Charge transfer with three strictly correlated electrons on 8 sites of a kagome lattice

A finite lattice model has three electrons, at most one per site. Along two unit vectors at 60°, the sites are A (2,0), B (1,1), C (2,1), D (2,2), E (0,3), F (1,3), G (2,3), H (0,4):

   A
  B C
     D
  E F G
   H

The Coulomb pair energy 60/r is rounded to w = 60, 35, 30, 23, 20, 17 at squared distances r² = 1, 3, 4, 7, 9, 12. For 0 ≤ x ≤ 0.6 the mean occupations are ρ = A 1 − x, B 1 − x, C 0.6 − x, D 0.2, E 0.2, F x, G x, H x. A plan is a mixture of configurations (lists of occupied sites) with these means, and V(x) is the least mean repulsion of any plan.

The pair energies are
   B  C  D  E  F  G  H
A 60 60 30 23 23 20 17
B    60 35 35 30 23 23
C       60 30 35 30 23
D          35 60 60 30
E             60 30 60
F                60 60
G                   35

Lower bounds. For a potential u on the sites, let c be the least of repulsion minus summed u over the 56 configurations. Averaging over a plan gives V(x) ≥ c + Σ u_i ρ_i(x), a line of slope u_F + u_G + u_H − u_A − u_B − u_C. Each u below is optimal at the stated x, and a configuration that attains c is in brackets.
1. At x = 0, u = (74, 86, 81, 26, 19, 14, 4, 0) has c = 180 − 241 = −61 (ABC) and Σuρ = 217.6 − 223x, so V ≥ 156.6 − 223x.
2. At x = 0.6, u = (0, 11, 17, 50, 44, 73, 43, 41) has c = 77 − 91 = −14 (ADH) and Σuρ = 40 + 129x, so V ≥ 26 + 129x.
3. Lines 1 and 2 cross at x ≈ 0.37, where u = (20, 31, 32, 14, 3, 19, 7, 0) has c = 113 − 70 = 43 (ABF) and Σuρ = 73.6 − 57x, so V ≥ 116.6 − 57x.
4. Lines 1 and 3 cross at x ≈ 0.24, where u = (44, 50, 54, 29, 13, 17, 7, 0) has c = 125 − 123 = 2 (ABD) and Σuρ = 134.8 − 124x, so V ≥ 136.8 − 124x.
5. Lines 2 and 3 cross at x ≈ 0.49, where u = (2, 13, 14, 9, 3, 32, 2, 0) has c = 113 − 47 = 66 (ABF) and Σuρ = 25.8 + 5x, so V ≥ 91.8 + 5x.
6. Lines 3 and 4 cross at x ≈ 0.30, where u = (30, 41, 40, 22, 11, 17, 7, 0) has c = 113 − 88 = 25 (ABF) and Σuρ = 101.6 − 87x, so V ≥ 126.6 − 87x.
7. Lines 2 and 5 cross at x ≈ 0.53, where u = (0, 11, 17, 12, 6, 35, 5, 3) has c = 77 − 15 = 62 (ADH) and Σuρ = 24.8 + 15x, so V ≥ 86.8 + 15x.
8. Lines 4 and 6 cross at x ≈ 0.28, where u = (35, 41, 45, 22, 11, 17, 7, 0) has c = 113 − 93 = 20 (ABF) and Σuρ = 109.6 − 97x, so V ≥ 129.6 − 97x.

Upper bounds. At both ends, and wherever the highest line changes, a plan attains it:
x = 0: 0.6 ABC + 0.2 ABD + 0.2 ABE costs 0.6·180 + 0.2·125 + 0.2·118 = 156.6.
Lines 1 and 4, x = 19.8/99 = 0.2: 0.2 ABD + 0.2 ABF + 0.2 ABG + 0.2 ACE + 0.2 BCH costs 0.2·125 + 0.2·113 + 0.2·103 + 0.2·113 + 0.2·106 = 112.
Lines 4 and 8, x = 7.2/27 = 4/15: 4/15 ABF + 0.2 ABG + 0.2 ADE + 0.2 BCH + 1/15 ACH + 1/15 BCG costs (4/15)·113 + 0.2·103 + 0.2·88 + 0.2·106 + (1/15)·100 + (1/15)·113 = 1556/15.
Lines 8 and 6, x = 3/10 = 0.3: 0.3 ABF + 0.2 BCH + 0.1 ABG + 0.1 ADE + 0.1 ADH + 0.1 AEG + 0.1 BCG costs 0.3·113 + 0.2·106 + 0.1·103 + 0.1·88 + 0.1·77 + 0.1·73 + 0.1·113 = 100.5.
Lines 6 and 3, x = 10/30 = 1/3: 1/3 ABF + 0.2 AEG + 2/15 ADH + 2/15 BCG + 2/15 BCH + 1/15 BDH costs (1/3)·113 + 0.2·73 + (2/15)·77 + (2/15)·113 + (2/15)·106 + (1/15)·88 = 97.6.
Lines 3 and 5, x = 24.8/62 = 0.4: 0.2 ABF + 0.2 ADH + 0.2 AEG + 0.2 BCF + 0.2 BGH costs 0.2·113 + 0.2·77 + 0.2·73 + 0.2·125 + 0.2·81 = 93.8.
Lines 5 and 7, x = 5/10 = 0.5: 0.2 AEG + 0.2 AFH + 0.2 BFG + 0.1 ADH + 0.1 BCF + 0.1 BDH + 0.1 BGH costs 0.2·73 + 0.2·100 + 0.2·113 + 0.1·77 + 0.1·125 + 0.1·88 + 0.1·81 = 94.3.
Lines 7 and 2, x = 60.8/114 = 8/15: 4/15 AFH + 4/15 BFG + 2/15 AEG + 2/15 BDH + 1/15 ADH + 1/15 BGH + 1/15 CEG costs (4/15)·100 + (4/15)·113 + (2/15)·73 + (2/15)·88 + (1/15)·77 + (1/15)·81 + (1/15)·90 = 94.8.
x = 0.6: 0.2 AEG + 0.2 AFH + 0.2 BFG + 0.2 BGH + 0.2 DFH costs 0.2·73 + 0.2·100 + 0.2·113 + 0.2·81 + 0.2·150 = 103.4.
Mixing neighbouring plans attains it in between, so V is exact throughout. Its greatest sag below its end-to-end chord is 29.5, and relative to that the largest gap was 73% with 2 lines, 18% with 3 or 4, 3.2% with 5, 1.0% with 6 and 0.82% with 7.

At a kink two potentials are optimal, so their difference stops a combination of counts n from fluctuating:
x | slope | in every optimal plan
0.2 | −223 → −124 | 13n(B) + 11n(A) + 10n(C) + 3n(E) + n(H) = 24, and also n(BE) = 1
4/15 | −124 → −97 | 9n(FGH) + 7n(E) + 2n(D) = 9, and also n(ABCD) = 2
0.3 | −97 → −87 | n(AC) = 1
1/3 | −87 → −57 | 5n(F) + 4n(GH) − n(AB) = 3, and also n(FGH) = 1
0.4 | −57 → 5 | 31n(F) + 18n(EH) + 13n(DG) = 31, and also n(DFG) = 1
0.5 | 5 → 15 | n(AB) = 1
8/15 | 15 → 129 | n(ABC) = 1
For any bias b between 15 and 129, V(x) − bx is least at x = 8/15.